Two unequal rooms joined by two doors

The hard box 0 < x < 12, 0 < y < 12 has a thin hard wall at x = 7, open for 1 < y < 3 and 5 < y < 7. Bound the lowest levels of the continuum −∇².

Bounds, including those on the lowest level's shift, are rounded outwards (lower ones down, upper ones up). Gaps, percentages and the shift come from the printed numbers.

Without the wall, the first levels are π²/72 = 0.1371 and 5π²/144 = 0.3427. With the doors shut, the first is 193π²/7056 = 0.26996. At energy E, the mode sin qy with q = mπ/12 has κ = √(q² − E), and with unit value at the wall and zero at both ends, its slope drops there by D = κ(coth 7κ + coth 5κ).

Weinstein's method lowers the levels by relaxing ψ = 0 on the wall to the single condition ∫gψ dy = 0. Take g = 1 on (0, 0.75), 3 on (0.75, 1), 6 on (3, 3.25), 3 on (3.25, 4.75), 9 on (4.75, 5), 12 on (7, 7.25) and 2 on (7.25, 12), so that G = ∫g sin qy dy = [1 + 2 cos(3q/4) − 3 cos(q) + 6 cos(3q) − 3 cos(13q/4) + 6 cos(19q/4) − 9 cos(5q) + 12 cos(7q) − 10 cos(29q/4) − 2 cos(12q)]/q. At E = 0.254:

m | κ | D | G | G²/D ≤
1 | 0.430652i | −3.6556 | 15.4173 | −65.02
2 | 0.1420 | 0.4196 | −1.496 | 5.34
3 | 0.6024 | 1.208 | 2.978 | 7.35
4 | 0.9179 | 1.836 | −3.555 | 6.89
5 | 1.208 | 2.416 | −2.979 | 3.68
6 | 1.488 | 2.976 | −1.855 | 1.16
7 | 1.762 | 3.524 | 7.543 | 16.15
8 | 2.033 | 4.066 | 2.801 | 1.93
9 | 2.3017 | 4.603 | −1.417 | 0.44
10 | 2.569 | 5.138 | 0.493 | 0.05

The later terms add at most 19.51, for a total of at most −2.52. A negative total means that the constraint removes the one level below E, so λ₁ ≥ 0.254. From above, let ψ solve −∇²ψ = Eψ in each room. Across the doors it is piecewise linear, with 0 at the ends and 2 at 1.5, 3 at 2, 3 at 2.5, 6 at 5.5, 6 at 6 and 6 at 6.5. Its transform is F = [−4 sin(q) + 2 sin(3q/2) + 2 sin(2q) + 6 sin(5q/2) − 6 sin(3q) − 12 sin(5q) + 12 sin(11q/2) + 12 sin(13q/2) − 12 sin(7q)]/q². At E = 0.261:

m | κ | D | F | F²D ≤
1 | 0.438704i | −6.513 | 10.979 | −785.0
2 | 0.1147 | 0.3938 | 3.435 | 4.7
3 | 0.5965 | 1.196 | −4.673 | 26.2
4 | 0.9141 | 1.828 | 2.980 | 16.3
5 | 1.205 | 2.410 | 8.913 | 191.5
6 | 1.4854 | 2.971 | −0.336 | 0.4
7 | 1.760 | 3.520 | −7.928 | 221.3
8 | 2.031 | 4.062 | −2.3692 | 22.9
9 | 2.300 | 4.600 | 2.526 | 29.4
10 | 2.5677 | 5.135 | −1.400 | 10.1

The later terms add at most 219.2, for a total of at most −43. This has the sign of ∫|∇ψ|² − Eψ², so λ₁ ≤ 0.261. With several functions of each kind the sums become matrices, whose negative eigenvalues count the levels. The first row below starts afresh, with a constant g on each piece of wall and a single hat function in each door, and later rows subdivide these, most finely near the wall's tips.

functions g, ψ | λ₁ | λ₂ | λ₃ | λ₄ | λ₁'s gap/shift | time
3, 2 | 0.247 to 0.263 | 0.410 to 0.443 | 0.4626 to 0.4715 | 0.626 to 0.656 | 144% | 0.2 s
13, 10 | 0.2578 to 0.2596 | 0.4322 to 0.4361 | 0.4685 to 0.4699 | 0.6460 to 0.6498 | 16% | 0.2 s
24, 18 | 0.25859 to 0.25902 | 0.4337 to 0.4348 | 0.4692 to 0.4696 | 0.6478 to 0.6487 | 3.9% | 0.3 s
49, 38 | 0.258786 to 0.258828 | 0.4341 to 0.4343 | 0.4694 to 0.4695 | 0.6482 to 0.6484 | 0.38% | 0.6 s

The shift of λ₁ from the shut room is 0.01113 to 0.01118, and the table divides by the first. That is 8.4% of what removing the wall would give, with 33% of it open.